Cluster expansion of a lattice gas on the centred rectangular lattice: how to share the energy among clusters

The infinite centred rectangular lattice consists of the integer points (x, y) with x + y even, with metric R² = x² + 2y². Each site has an occupation n = 0 or 1, and H = Σ V nᵢnⱼ + Σ W nᵢnⱼnₖ − Σ μ nᵢ, counting each pair once, with couplings labelled by symmetry class. W acts on every image of the triangle (0,0), (2,0), (1,1) (2 per site).

class | R² | example | pairs per site
1 | 3 | (0,0) to (1,1) | 2
3 | 8 | (0,0) to (0,2) | 1

Bound the ground-state energy per site, E₀, for (V₁, V₃, W, μ) = (3, 1, 1, 12), (3, 3, 1, 14) and (5, −2, 2, 19).

With spatial averages θ = ⟨n⟩, P = ⟨nᵢnⱼ⟩ and T = ⟨nᵢnⱼnₖ⟩, the energy per site is E = 2V₁P₁ + V₃P₃ + 2WT − μθ. If a cluster's energy ε averages to E over its symmetry images, then E₀ ≥ min ε. Equal shares divide each coefficient by the number of such terms in the cluster. Optimized shares, from a linear program, move weight between terms that are congruent under the lattice's symmetries. Consistent marginals also allow differences of congruent products that are not in H, which average to zero too. Every bound is checked exactly on all states. The clusters need not be nested, and a site's letter also stands for its value.

sites | cluster | terms in θ, P₁, P₃, T | states up to symmetry
4 | a (1,−1), b (0,0), c (2,0), d (1,1) | 4, 4, 1, 2 | 9
5 | a (0,0), b (2,0), c (1,1), d (0,2), e (2,2) | 5, 4, 2, 2 | 14
7 | a (1,−1), b (0,0), c (2,0), d (1,1), e (0,2), f (2,2), g (1,3) | 7, 8, 4, 4 | 48
9 | a (1,−1), b (0,0), c (2,0), d (−1,1), e (1,1), f (3,1), g (0,2), k (2,2), l (1,3) | 9, 12, 4, 8 | 168
12 | a (0,−2), b (2,−2), c (−1,−1), d (1,−1), e (3,−1), f (0,0), g (2,0), k (−1,1), l (1,1), m (3,1), o (0,2), p (2,2) | 12, 16, 7, 12 | 1104

The 4-site cluster can be checked by hand. The table below lists its states up to symmetry, with their sums of the terms in θ, P₁, P₃, T, and their energies.
For (3, 1, 1, 12), equal shares for (θ, P₁, P₃, T) are (−3, 3/2, 1, 1), which gives ε₁ ≥ −6. Adding −(1/4)(a + d) + (1/4)(b + c), which averages to 0, gives ε₁′ ≥ −11/2.
For (3, 3, 1, 14), equal shares are (−7/2, 3/2, 3, 1), which gives ε₂ ≥ −7. Adding −(5/6)(a + d) + (5/6)(b + c), which averages to 0, gives ε₂′ ≥ −17/3.
For (5, −2, 2, 19), equal shares are (−19/4, 5/2, −2, 2), which gives ε₃ ≥ −23/2. Adding (7/12)(a + d) − (7/12)(b + c), which averages to 0, gives ε₃′ ≥ −32/3.

abcd | sums of its terms | 2ε₁ | 4ε₁′ | 2ε₂ | 6ε₂′ | 4ε₃ | 6ε₃′
0000 | 0, 0, 0, 0 | 0 | 0 | 0 | 0 | 0 | 0
0001 | 1, 0, 0, 0 | −6 | −13 | −7 | −26 | −19 | −25
0010 | 1, 0, 0, 0 | −6 | −11 | −7 | −16 | −19 | −32
0011 | 2, 1, 0, 0 | −9 | −18 | −11 | −33 | −28 | −42
0110 | 2, 0, 0, 0 | −12 | −22 | −14 | −32 | −38 | −64
0111 | 3, 2, 0, 1 | −10 | −19 | −13 | −34 | −29 | −47
1001 | 2, 0, 1, 0 | −10 | −22 | −8 | −34 | −46 | −62
1011 | 3, 2, 1, 0 | −10 | −21 | −9 | −32 | −45 | −64
1111 | 4, 4, 1, 2 | −6 | −12 | −6 | −18 | −28 | −42

For (3, 1, 1, 12), take particles only where x ≡ 0 mod 2 (2-site cell). Its moments (θ, P₁, P₃, T) are (1/2, 0, 1/2, 0), so E₀ ≤ −11/2. The table gives a lowest state of each cluster under equal shares, and its lower bounds. Gaps, in brackets, are relative to the ordering energy (a uniformly random configuration’s energy minus this one’s), −4 + 11/2 = 3/2. Consistent marginals gain nothing over optimized shares on these clusters.

sites | lowest state | equal | optimized
4 | 0110 | −6 (33%) | −11/2
5 | 11011 | −43/5 (207%) | −17/3 (11%)
7 | 0110110 | −89/14 (57%) | −11/2
9 | 100111001 | −37/6 (44%) | −11/2
12 | 111010010111 | −87/14 (48%) | −11/2

So E₀ = −11/2. On 4 sites equal shares pick 0110, which, averaged over the cluster's symmetries, gives ⟨b⟩ = 1 but ⟨a⟩ = 0, although these are congruent.

For (3, 3, 1, 14), take vacancies only where y ≡ 0 mod 3 (3-site cell). Its moments are (2/3, 1/3, 1/3, 1/3), so E₀ ≤ −17/3. Gaps, in brackets, are relative to the ordering energy, −9/2 + 17/3 = 7/6. Consistent marginals gain nothing over optimized shares on these clusters.

sites | lowest state | equal | optimized
4 | 0110 | −7 (114%) | −17/3
5 | 11011 | −41/5 (217%) | −19/3 (57%)
7 | 0110011 | −13/2 (71%) | −17/3
9 | 101101101 | −22/3 (143%) | −17/3
12 | 111010010111 | −293/42 (112%) | −17/3

So E₀ = −17/3.

For (5, −2, 2, 19), take vacancies only where x ≡ 0 mod 3 (3-site cell). Its moments are (2/3, 1/3, 2/3, 0), so E₀ ≤ −32/3. Gaps, in brackets, are relative to the ordering energy, −7 + 32/3 = 11/3. Consistent marginals gain nothing over optimized shares on these clusters.

sites | lowest state | equal | optimized
4 | 1001 | −23/2 (23%) | −32/3
5 | 11011 | −86/5 (178%) | −32/3
7 | 0110110 | −83/7 (32%) | −32/3
9 | 100111001 | −104/9 (24%) | −32/3
12 | 111011110111 | −527/42 (51%) | −32/3

So E₀ = −32/3.

The linear programs for the two largest clusters took 0.08 s on 9 sites and 0.6 s on 12 sites.